Bounds from closed walks for the Hubbard model on a branched chain with five sites per cell at n = 1

Spin-½ electrons move on an infinite one-dimensional lattice with sites A, B, C, D and E in each cell. Each cell's bonds, with the far end's cell offset in brackets, are of three types:
  α: A–E, with t = 1
  β: B–E, C–E, with t = 1
  γ: A–D, D–A(1), with t = 2
Coordination numbers are 3 for A and E, 1 for B and C, and 2 for D.

  H = −Σ_bonds t T_ij + Σ_sites U d_i,

with T_ij = Σ_σ (c†_iσ c_jσ + h.c.), n_i = n_i↑ + n_i↓ and d_i = n_i↑ n_i↓. Here U = 12. There is n = 1 electron per site, and e is the ground-state energy per site. What do closed walks prove about e and ⟨d⟩?

Bounds are rounded outwards (lower ones down, upper ones up). Gaps come from the printed bounds, as does the percentage after “at least”, which is rounded down.

The Langer–Mattis bound. The lattice is bipartite, with A, B and C on one side and D and E on the other, so averaging over particle–hole conjugation makes every ⟨n_iσ⟩ = ½. Then b_iσ = (2n_i,−σ − 1)c_iσ has {b, b†} = 1 and ⟨{c, b†}⟩ = 0, so c and b obey Pauli's principle as two orbitals would. Since d = (c†b + b†c)/4 + n_σ/2, H is quadratic in them apart from U/4 per site, and a level ε of the hopping matrix gives the block [[ε, 1.5], [1.5, 0]] for each spin. Filling the negative levels gives
  e ≥ 3 − avg √(ε² + 9),
where avg is the mean over that matrix's spectrum. The Fermi sea in a staggered magnetic field ±Δ has ⟨d_i⟩ = ¼ − m_i², m_i being its staggered shift of ⟨n_i↑⟩. With |U|m² ≥ 2Δm − Δ²/|U|,
  e ≤ 3 + Δ²/12 − avg √(ε² + Δ²).

At wave number k the levels solve ε⁵ − (11 + 8 cos k)ε³ + (16 + 16 cos k)ε = 0. Let w count the walks of j steps to each site, weighted by the product of their t. Then Σw², averaged over the start, is M_2j = avg ε^2j.
  From A, by j:
    1: 2 on D(−1), D; 1 on E. Σw² = 9.
    2: 9 on A; 4 on A(−1), A(1); 1 on B, C. Σw² = 115.
    3: 26 on D(−1), D; 11 on E; 8 on D(−2), D(1); 4 on E(−1), E(1). Σw² = 1633.
    4: 115 on A; 72 on A(−1), A(1); 16 on A(−2), A(2); 11 on B, C; 4 on B(−1), C(−1), B(1), C(1). Σw² = 24411.
    5: 374 on D(−1), D; 176 on D(−2), D(1); 137 on E; 80 on E(−1), E(1); 32 on D(−3), D(2); 16 on E(−2), E(2). Σw² = 375833.
  From B (and likewise C), by j:
    1: 1 on E. Σw² = 1.
    2: 1 on A, B, C. Σw² = 3.
    3: 3 on E; 2 on D(−1), D. Σw² = 17.
    4: 11 on A; 4 on A(−1), A(1); 3 on B, C. Σw² = 171.
    5: 30 on D(−1), D; 17 on E; 8 on D(−2), D(1); 4 on E(−1), E(1). Σw² = 2249.
    6: 137 on A; 80 on A(−1), A(1); 17 on B, C; 16 on A(−2), A(2); 4 on B(−1), C(−1), B(1), C(1). Σw² = 32723.
  From D, by j:
    1: 2 on A, A(1). Σw² = 8.
    2: 8 on D; 4 on D(−1), D(1); 2 on E, E(1). Σw² = 104.
    3: 26 on A, A(1); 8 on A(−1), A(2); 2 on B, C, B(1), C(1). Σw² = 1496.
    4: 104 on D; 68 on D(−1), D(1); 30 on E, E(1); 16 on D(−2), D(2); 8 on E(−1), E(2). Σw² = 22504.
    5: 374 on A, A(1); 176 on A(−1), A(2); 32 on A(−2), A(3); 30 on B, C, B(1), C(1); 8 on B(−1), C(−1), B(2), C(2). Σw² = 347608.
  From E, by j:
    1: 1 on A, B, C. Σw² = 3.
    2: 3 on E; 2 on D(−1), D. Σw² = 17.
    3: 11 on A; 4 on A(−1), A(1); 3 on B, C. Σw² = 171.
    4: 30 on D(−1), D; 17 on E; 8 on D(−2), D(1); 4 on E(−1), E(1). Σw² = 2249.
    5: 137 on A; 80 on A(−1), A(1); 17 on B, C; 16 on A(−2), A(2); 4 on B(−1), C(−1), B(1), C(1). Σw² = 32723.
    6: 434 on D(−1), D; 192 on D(−2), D(1); 171 on E; 88 on E(−1), E(1); 32 on D(−3), D(2); 16 on E(−2), E(2). Σw² = 497729.
Carried on to j = 6, this gives M_2 = (9 + 2 × 1 + 8 + 3)/5 = 4.4, M_4 = (115 + 2 × 3 + 104 + 17)/5 = 48.4, M_6 = (1633 + 2 × 17 + 1496 + 171)/5 = 666.8, M_8 = (24411 + 2 × 171 + 22504 + 2249)/5 = 9901.2, M_10 = 152132.4 and M_12 = 2385014.8.

In x = ε², the square root has negative even derivatives and positive odd ones. So Gauss's quadrature overestimates its mean, and Radau's, with an extra node at x = 0, underestimates it.
  One Gauss node, at M_2: e ≥ 3 − √(4.4 + 9) ≥ −0.6607.
  One Radau node, at M_4/M_2 = 11 with weight M_2²/M_4 = 0.4, and Δ = 5.7: 3 + 2.7075 − (0.6) × 5.7 − (0.4)√(11 + 32.49) gives e ≤ −0.3503.
More nodes are zeros of the orthogonal polynomials P_(j+1) = εP_j − a_j P_(j−1), with a_j = 4.4, 6.6, 560/121, 8810/2541, 412093/92505, ≈4.9931. Numbers marked ≈ are rounded from exact fractions, which the later steps use. An equation with ≈ has rounded coefficients, and the nodes solve the exact one. Each sum is of weight × square root, and its bound is certified from unrounded values.
  Gauss, to M_6: 121x² − 1891x + 2464 = 0 at 1.43473 and 14.19337; 0.76759 × 3.23028 + 0.23241 × 4.81595 ≈ 3.59881, so e ≥ −0.5989.
  Radau, to M_8, Δ = 5.7: 231x² − 4411x + 13514 = 0 at 3.83318 and 15.26206; 0.39115 × 5.70000 + 0.42807 × 6.02687 + 0.18078 × 6.91029 ≈ 6.05872, so e ≤ −0.3512.
  Gauss, to M_10: x³ − 23.55x² + 128.12x − 90.716 ≈ 0 at 0.83029, 6.91146 and 15.80830; 0.63339 × 3.13533 + 0.21596 × 3.98892 + 0.15065 × 4.98079 ≈ 3.59769, so e ≥ −0.5977.
  Radau, to M_12, Δ = 5.7: x³ − 28.543x² + 223.47x − 382.83 ≈ 0 at 2.37209, 9.94800 and 16.22311; 0.29846 × 5.70000 + 0.44282 × 5.90441 + 0.13508 × 6.51445 + 0.12364 × 6.97948 ≈ 6.05873, so e ≤ −0.3512.
Walks of 16, 24 or 32 steps give −0.5977 ≤ e ≤ −0.3512, in <0.1 s. By Radau's rule the lower formula is at most −0.5976.

Anderson's bound instead spreads one cell of H − μN over equivalent terms of an operator h on the sites A0 D0 A1 B1 D1 E1, numbered from 1, and takes its lowest level over all particle numbers. Sites are named by position, so B1 is site B of cell 1. The best weights, at μ = 6, round to
  h = −T_36 − 2 T_46 − 0.76 T_12 − 2 T_23 − 1.24 T_35 − 0.48 d_1 + 12.48 d_3 + 24 d_4 + 9.99 d_2 + 2.01 d_5 + 12 d_6 + 0.24 n_1 − 6.24 n_3 − 12 n_4 − 5 n_2 − n_5 − 6 n_6.
With 0, 1, 2, … electrons the lowest levels are about 0.00, −12.62, −20.84, −27.03, −31.88, −32.907, −32.910, −32.907, −31.87, −27.03, −20.84, −12.62, 0.00. The proved minimum gives e ≥ [−32.9096 + 6 × 5]/5 ≥ −0.5820. A separate certificate, not shown, has less rounded coefficients, and its own minimum over all particle numbers gives −0.5819.
Below, U varies, and the best bounds' gap is relative to |upper bound|.
U | Langer–Mattis | cluster | upper bound | gap
3 | −1.1812 | −1.3676 | −0.9951 | 19%
6 | −0.9034 | −0.9868 | −0.6345 | 42%
12 | −0.5977 | −0.5819 | −0.3512 | 66%
24 | −0.3430 | −0.2989 | −0.1812 | 65%
48 | −0.1800 | −0.1494 | −0.0914 | 63%
The cluster is better at U = 12, 24 and 48. At large U the two formulas tend to −8.8/|U| and −4.4/|U|.

At U = 12, a matrix-product state of bond dimension 100 improves the upper bound to −0.4545, so at least 41% of the gap between the two 32-step bounds lies on the upper side. Thus −0.5819 ≤ e ≤ −0.4545. The lower bound comes from the separate certificate for the cluster. Since e is concave in U with slope ⟨d⟩, the chord to U = 24 gives ⟨d⟩ ≥ (−0.2989 + 0.4545)/12 ≥ 0.012, and that to U = 6 gives ⟨d⟩ ≤ (−0.4545 + 0.9034)/6 ≤ 0.075. Uncertified, the lower formula's slope is 0.035, and the best trial state has 0.033.